Temple and Schur bounds for Fe₄ as a sulfide-bridged cubane

All 4 sites are Fe³⁺ (s = 5/2). H = Σ J Sᵢ·Sⱼ over 6 bonds (model values, cm⁻¹):
J = 350 on 3–4
J = 300 on 1–2, 1–4, 2–3
J = 270 on 2–4
J = 250 on 1–3
Bound E(S), the lowest energy of total spin S, and find the ground state's spin.

Bounds are rounded outwards (lower ones down, upper ones up), and the squared elements w and the terms of Schur's sum are rounded up. Errors and differences come from the printed numbers.

With S(…) summing spins, H is H₀ = 250 S₁·S₃ + 270 S₂·S₄ + 300 S(1,3)·S(2,4) plus V = 50 S₃·S₄. If S(1,3) and S(2,4) have spins a and b, H₀ has Kambe's levels ε = −25 a(a+1) − 15 b(b+1) + 150 S(S+1) − 4550. Also 50 S₃·S₄ ≥ −50×(5/2)×(5/2 + 1) = −437.5.

By Weyl, a sector's nth level is at least its nth ε − 437.5; ρ is this bound for n = 2. Its first Kambe state has ⟨H⟩ = η ≥ E, where each bond of V adds J × projection factors × the dot product of the groups it joins. V's squared elements w to other states follow from 6j symbols, and only nonzero ones are listed. Temple gives E ≥ η − Σw/(ρ − η) if η < ρ. The Schur complement gives E ≥ L if L < ρ and Σ w/(ε − 437.5 − L) ≤ η − L.

S = 0, 6 multiplets: (a, b) = (5, 5) at ε = −5750, (4, 4) at −5350, (3, 3) at −5030, (2, 2) at −4790, …
  η = −5750 + 50×(1/2)×(1/2)×(−30) = −6125, and ρ = −5787.5.
  To (4, 4) at −5350: w = 50²×275/144 < 4774.4
  Temple: E ≥ −6125 − 4774.4/337.5 ≥ −6139.15.
  Schur: L = −6138.6 works, as 4774.4/351.1 ≤ 13.5985 ≤ 13.6.

S = 1, 15 multiplets: (a, b) = (5, 5) at ε = −5450, (5, 4) at −5300, (4, 5) at −5200, (4, 4) at −5050, …
  η = −5450 + 50×(1/2)×(1/2)×(−29) = −5812.5, and ρ = −5737.5.
  To (5, 4) at −5300: w = 50²×3/8 = 937.5
  To (4, 5) at −5200: w = 50²×3/8 = 937.5
  To (4, 4) at −5050: w = 50²×11/6 < 4584
  Temple: E ≥ −5812.5 − 6459/75 ≥ −5898.62, worse than Weyl's −5887.5.
  Schur: L = −5839.38 works, as 937.5/101.88 + 937.5/201.88 + 4584/351.88 ≤ 9.203 + 4.644 + 13.028 = 26.875 ≤ 26.88.

Diagonalization certifies −6134.2316 ≤ E(0) ≤ −6134.2315. Errors from that upper end, relative to η − E ≈ −6125 + 6134.2315 = 9.2315, with Schur and Ritz keeping the lowest Kambe states exactly:
  Weyl: ≥ −6187.5 (577%)
  Temple: ≥ −6139.15 (53%)
  1 state: ≥ −6138.6 (47%), ≤ −6125 (100%)
  2 states: ≥ −6134.36 (1.4%), ≤ −6133.94 (3.2%)
  3 states: ≥ −6134.2344 (0.031%), ≤ −6134.2241 (0.080%)
Second-order perturbation theory, −6125 − 4774.4/400 ≈ −6136.94, is too low by 29% of η − E.

For other spins Weyl gives E(2) ≥ −5287.5 from (5, 5), E(3) ≥ −4387.5 from (5, 5), E(4) ≥ −3187.5 from (5, 5), and no less for the rest. So S = 0 is lowest, by between −5839.38 + 6134.2315 = 294.8515 and −5812.5 + 6134.2316 = 321.7316 cm⁻¹.